Conserved strings in the cluster model in a field on a triangle

Each site has a spin ½ with Pauli matrices X, Y, Z, and a string is a product of these. Find the lowest eigenvalue E₀, and the next, of
  (a) H = −2X₁Z₂Z₃ − 2Z₁X₂Z₃ − 2Z₁Z₂X₃ − 3Y₁ − 3Y₂ − 3Y₃
  (b) H = −4X₁Z₂Z₃ − 4Z₁X₂Z₃ − 4Z₁Z₂X₃ − Y₁ − Y₂ − Y₃
  (c) H = −X₁Z₂Z₃ − Z₁X₂Z₃ − Z₁Z₂X₃ − 3Y₁ − Y₂ − 3Y₃

Lower bounds are rounded down. Percentages come from the rounded numbers as printed.

(a) A sum Σ aP of mutually anticommuting strings squares to Σ a², so it is at least −√(Σ a²). Splitting the terms into such groups,
  −3Y₁ − 2Z₁Z₂X₃ ≥ −√(9 + 4) = −√13
  −3Y₂ − 2Z₁X₂Z₃ ≥ −√(9 + 4) = −√13
  −2X₁Z₂Z₃ − 3Y₃ ≥ −√(4 + 9) = −√13
and E₀ ≥ −3√13 ≥ −10.8167.

The independent strings q₁ = Y₁Y₂ and q₂ = Y₁Y₃ commute with each other and with every term, so each can be set to ±1. Since Z₁X₂Z₃ = q₁·X₁Z₂Z₃, Z₁Z₂X₃ = q₂·X₁Z₂Z₃, Y₂ = q₁·Y₁, Y₃ = q₂·Y₁,
  H = (−2 − 2q₁ − 2q₂)X₁Z₂Z₃ + (−3 − 3q₁ − 3q₂)Y₁.
Here X₁Z₂Z₃ and Y₁ anticommute. In a sector their sum is traceless, and gives a square root with either sign.

Each row is a sector. Its lowest level is the constant, if any, minus the length of each vector of coefficients.
q₁ q₂ | coefficients of X₁Z₂Z₃, Y₁ | lowest level
+ + | (−6, −9) | −3√13 ≈ −10.817
+ − | (−2, −3) | −√13 ≈ −3.606
− + | (−2, −3) | −√13 ≈ −3.606
− − | (2, 3) | −√13 ≈ −3.606

Each choice of the q's and of the roots' signs holds one state. So E₀ = −3√13 ≈ −10.8167, with one state. The next level is −√13, and the gap is 2√13 ≈ 7.2111. The first bound was already exact.

(b) Grouping the terms,
  −Y₁ − 4Z₁Z₂X₃ ≥ −√(1 + 16) = −√17
  −Y₂ − 4Z₁X₂Z₃ ≥ −√(1 + 16) = −√17
  −4X₁Z₂Z₃ − Y₃ ≥ −√(16 + 1) = −√17
and E₀ ≥ −3√17 ≥ −12.3694.

As before,
  H = (−4 − 4q₁ − 4q₂)X₁Z₂Z₃ + (−1 − q₁ − q₂)Y₁.

q₁ q₂ | coefficients of X₁Z₂Z₃, Y₁ | lowest level
+ + | (−12, −3) | −3√17 ≈ −12.369
+ − | (−4, −1) | −√17 ≈ −4.123
− + | (−4, −1) | −√17 ≈ −4.123
− − | (4, 1) | −√17 ≈ −4.123

Each choice of the q's and of the roots' signs holds one state. So E₀ = −3√17 ≈ −12.3693, with one state. The next level is −√17, and the gap is 2√17 ≈ 8.2462. The first bound was already exact.

(c) Grouping the terms,
  −3Y₁ − Z₁Z₂X₃ ≥ −√(9 + 1) = −√10
  −Y₂ − Z₁X₂Z₃ ≥ −√(1 + 1) = −√2
  −X₁Z₂Z₃ − 3Y₃ ≥ −√(1 + 9) = −√10
and E₀ ≥ −√2 − 2√10 ≥ −7.7388.

As before,
  H = (−1 − q₁ − q₂)X₁Z₂Z₃ + (−3 − q₁ − 3q₂)Y₁.

q₁ q₂ | coefficients of X₁Z₂Z₃, Y₁ | lowest level
+ + | (−3, −7) | −√58 ≈ −7.616
+ − | (−1, −1) | −√2 ≈ −1.414
− + | (−1, −5) | −√26 ≈ −5.099
− − | (1, 1) | −√2 ≈ −1.414

Each choice of the q's and of the roots' signs holds one state. So E₀ = −√58 ≈ −7.6158, with one state. The next level is −√26, and the gap is −√26 + √58 ≈ 2.5168. The first bound was 1.6% too low.